The Hartree–Fock weight in FCCl, from energy moments

FCCl lies in the yz plane, with z pointing from C to Cl and F on the +y side. It has F–C = 1.29 Å, C–Cl = 1.76 Å and ∠FCCl = 107°. Ĥ is the Coulomb Hamiltonian of 14 electrons (18 more are frozen) in 10 orbitals: 9a′² 10a′² 2a″² 11a′² 3a″² 12a′² 13a′² of Hartree–Fock (RHF) in cc-pVDZ, and the 3 virtual combinations closest to the STO-3G space. Its rounded integrals define a finite-basis problem, not the continuum one. Energies are in mEh, with totals counted from E(RHF) = −596.713 Eh. The Fock levels are 9a′ −922 (63% on F), 10a′ −780 (82% on F), 2a″ −754 (88% on F), 11a′ −681 (42% on Cl), 3a″ −504 (92% on Cl), 12a′ −502 (84% on Cl), 13a′ −429 (57% on C), 4a″ 124 (85% on C), 14a′ 312 (59% on C) and 15a′ 536 (68% on C). Percentages are uncertified weights of orbitals on atoms and, below, of vectors in excitations i → a of the RHF determinant (only the largest are listed).

ψ is the lowest of 2528 ¹A′ states (in Cs), with energy E₀. Bound w = |⟨Φ|ψ⟩|², for the RHF determinant Φ, from its Lanczos coefficients a_k (diagonal) and b_k, which encode its energy moments, and a sharp floor under the second level. Bounds are rounded outwards. Widths are taken from the printed bounds; other table entries, intermediate steps and diagnostics use unrounded values.

As exceptions, (V/D)², the share of the variance and the share of the slack come from the printed numbers.

The second ¹A′ level (75% 3a″ → 4a″), rounded down, is β = 222. A verified Cholesky factorization of Ĥ − β plus a rank-one term proves that only ψ lies below it (this step needs the whole matrix, and is not timed below). So w is Φ's whole weight below 222. These are the heaviest excitations in ψ, each with the norm V and mean energy D of its part of ĤΦ, and the first-order weight (V/D)² (all uncertified):
excitation | coupling V | energy D | (V/D)² | weight in ψ
13a′² → 4a″² | 39 | 453 | 0.0074 | 0.0073
3a″ 13a′ → 4a″ 14a′ | 57 | 827 | 0.0048 | 0.0042
11a′ 13a′ → 4a″² | 38 | 781 | 0.0024 | 0.0038
13a′² → 14a′² | 62 | 860 | 0.0052 | 0.0036
2a″ 11a′ → 4a″ 15a′ | 88 | 1418 | 0.0039 | 0.0032

Their V² make up 17% of the variance, b₁² = 320.25². With a₁ = 0, Cantelli's inequality gives w ≥ 222²/(222² + 320.25²) ≈ 0.324. Next, a₂ = 1823.66, so the Ritz values are 911.83 ∓ √(911.83² + 320.25²) = −54.60 and 1878.26. As E₀ is below the first, averaging (Ĥ − 1878.26)² in Φ gives w ≤ (320.25² + 1878.26²)/1932.86² ≈ 0.972 (Gauss). For the other side, the pivots of the Lanczos matrix minus β start from d₁ = −222, with d₂ = 1823.66 − 222 + 320.25²/222 = 2063.6. Closing the chain with a* = β + b₂²/d₂ = 222 + 958.94²/2063.6 = 667.6 makes β an eigenvalue, with the levels −128.6, 222 and 2397.9 (Gauss–Radau) and the lowest eigenvector (1, −0.4016, 0.4837). No spectrum with these moments has less weight below β (Chebyshev–Markov–Stieltjes), so w ≥ 1/(1 + 0.4016² + 0.4837²) ≈ 0.716.

Repeating this for 10 steps (61 ms to find a_k and b_k), the lowest levels also enclose E₀ (Lehmann, Ritz). The last column uses the uncertified w = 0.93683:
k | a_k | b_k | d_k | a* | E₀ ≥ | E₀ ≤ | w ≥ | w ≤ | width/(1 − w)
1 | 0 | 320 | −222 | −240 | −462.0 | 0 | 0.324 | 1 | 11
2 | 1824 | 959 | 2064 | 668 | −128.7 | −54.6 | 0.716 | 0.972 | 4.1
3 | 3357 | 1948 | 2690 | 1633 | −87.8 | −63.3 | 0.849 | 0.960 | 1.8
4 | 4524 | 2562 | 2891 | 2492 | −77.7 | −66.7 | 0.893 | 0.952 | 0.93
5 | 6032 | 3050 | 3540 | 2849 | −73.7 | −68.3 | 0.914 | 0.948 | 0.54
6 | 6666 | 3274 | 3817 | 3031 | −71.9 | −69.1 | 0.925 | 0.944 | 0.30
7 | 5884 | 2287 | 2853 | 2056 | −71.0 | −69.7 | 0.9316 | 0.9413 | 0.15
8 | 3961 | 2184 | 1905 | 2727 | −70.64 | −70.02 | 0.9337 | 0.9394 | 0.090
9 | 5426 | 2334 | 2699 | 2240 | −70.48 | −70.18 | 0.9351 | 0.9382 | 0.049
10 | 4558 | 2157 | 2318 | 2230 | −70.40 | −70.26 | 0.9359 | 0.9376 | 0.027

At k = 3, 79% of the slack is in the lower bound, whose spectrum puts 0.13 at 222. The true second level has 0.0026, and the heaviest excited levels have 0.0076 at 312 (72% 13a′² → 4a″²), 0.0036 at 399 (55% 2a″ → 4a″) and 0.0034 at 763 (32% 9a′ → 14a′), uncertified. Lowering β to 76 or −12 would leave w ≥ 0.642 or 0.198. Knowing E₀ = −70.33 would give Eckart's w ≥ 222/292.33 ≈ 0.759, and Gordon's w ≤ 1/(1 + (70.33/320.25)²) ≈ 0.954, and then [0.905, 0.946] at k = 2, [0.925, 0.941] at k = 3 and [0.9314, 0.9392] at k = 4.

Varying F–C, with new orbitals each time:
F–C | b₁ | a₂ | b₂ | β | w ≥ (Cantelli) | w at k = 2 | w later | heaviest excitation
1.10 Å | 313 | 2103 | 1060 | 266 | 0.420 | [0.784, 0.980] | [0.9511, 0.9542] at k = 8 | 0.57% 13a′² → 4a″²
1.29 Å | 320 | 1824 | 959 | 222 | 0.324 | [0.716, 0.972] | [0.9351, 0.9382] at k = 9 | 0.73% 13a′² → 4a″²
1.50 Å | 324 | 1543 | 855 | 184 | 0.243 | [0.644, 0.961] | [0.9134, 0.9183] at k = 9 | 0.71% 13a′² → 4a″²
1.70 Å | 323 | 1360 | 802 | 123 | 0.126 | [0.506, 0.952] | [0.8924, 0.8954] at k = 11 | 0.87% 2a″ → 4a″
2.10 Å | 319 | 1208 | 782 | 7 | 0.0004 | [0.134, 0.943] | [0.8426, 0.8473] at k = 13 | 4.3% 13a′² → 14a′²

So w falls at each step from 1.10 Å to 2.10 Å.